Casimir bounds for Fe₅Mn₄ as a wheel of 8 with spokes to alternate sites

Sites 1, 3, 5, 7, 9 are Fe³⁺ (s = 5/2); sites 2, 4, 6, 8 are Mn³⁺ (s = 2). H = Σ J Sᵢ·Sⱼ over 12 bonds (model values, cm⁻¹):
J = 30 on 1–9, 3–9, 5–9, 7–9
J = 20 on 1–2, 1–8, 2–3, 3–4, 4–5, 5–6, 6–7, 7–8
Bound E₀, the lowest of its 4,860,000 energies, by splitting H into solvable pieces.

Bounds are rounded outwards (lower ones down, upper ones up). Gaps, the slack and its shares come from the printed numbers.

If H is a sum of pieces, E₀ is at least the sum of their lowest eigenvalues. S(A) sums the spins on the sites A, so S(A)² = Σ s(s+1) + 2Σ Sᵢ·Sⱼ. Two such spins of sizes a and b, coupled to c (written a ⊗ b → c), have S(A)·S(B) = [c(c+1) − a(a+1) − b(b+1)]/2. Images are under the 8 symmetries generated by (2 8)(3 7)(4 6) and (1 3)(4 8)(5 7).

Minimizing each bond, E₀ ≥ −8×20×2×(5/2 + 1) − 4×30×(5/2)×(5/2 + 1) = −2170. That would need S₉·S(1,3,5,7) = −4×8.75 = −35, below its minimum −27.5.

A star is a site with some of its neighbours. A linear program shares the couplings among stars:
  10 S₉·S(1,3,5,7) ≥ −10×(5/2)×(10 + 1) = −275
  20 S₁·S(2,8,9) ≥ −20×(5/2)×(13/2 + 1) = −375; likewise S₃·S(2,4,9), S₅·S(4,6,9) and S₇·S(6,8,9)
Pairs in several pieces get their full J: 20 + 10 = 30 on 1–9 (and pairs equivalent by symmetry). So E₀ ≥ −275 − 4×375 = −1775. Bicliques such as S(1,3)·S(2,9) gain nothing.

Any state's mean energy bounds E₀ from above. A collinear state with 2, 4, 6, 8, 9 down satisfies every bond and gives −4×187.5 − 8×100 = −1550. In a coupled state Sᵢ acts as gᵢS(A) (projection theorem), with g = 1 at first. Joining A to B adds the energy K times the product S(A)·S(B), where K = Σ J gᵢgⱼ over the bonds between them:
  Align S(1,3,5,7) to 10: g = 1/4.
  Align S(2,4,6,8) to 8: g = 1/4.
  S(1,3,5,7) with S₉, 10 ⊗ 5/2 → 15/2: product (63.75 − 110 − 8.75)/2 = −27.5, K = 4×30×(1/4) = 30, energy −825; g scales by (110 − 27.5)/63.75 = 22/17 and −5/17.
  S(1,3,5,7,9) with S(2,4,6,8), 15/2 ⊗ 8 → 1/2: product (0.75 − 63.75 − 72)/2 = −67.5, K = 8×20×(1/4)×(11/34) = 220/17, energy −14850/17.
So E₀ ≤ −825 − 14850/17 = −28875/17, with S = 1/2.

method | certified E₀ | relative gap to −1735.1
12 bonds | ≥ −2170.0 | 25%
+ 31 stars | ≥ −1775.0 | 2.3%
+ 4 bicliques | ≥ −1775.0 | 2.3%
+ mixtures of S(A)², S(B)², S(A)·S(B) (0.1 s) | ≥ −1775.0 | 2.3%
SDP, ⟨O†O⟩ ≥ 0 for O linear in the spins (8 moments, <0.1 s) | ≥ −2209.4 | 27%
SDP, O quadratic (113 moments, 0.1 s) | ≥ −1737.2 | 0.12%
collinear | ≤ −1550.0 | 11%
coupled | ≤ −1698.5 | 2.1%
matrix-product state (80 multiplets kept, S = 1/2, 0.8 s) | ≤ −1735.1 | 0

Uncertified ⟨Sᵢ·Sⱼ⟩, averaged over images, in the matrix-product state (coupled state in brackets): −5.77 (−5.46) on 1–2, −6.77 (−6.88) on 1–9. The last split's slack, −1735.1 + 1775 = 39.9, divides among its pieces by how far their means in that state (from unrounded correlations) exceed their minima:
piece | mean | minimum | share with images
20 S₁·S(2,8,9) | −366.06 | −375 | 90%
10 S₉·S(1,3,5,7) | −270.9 | −275 | 10%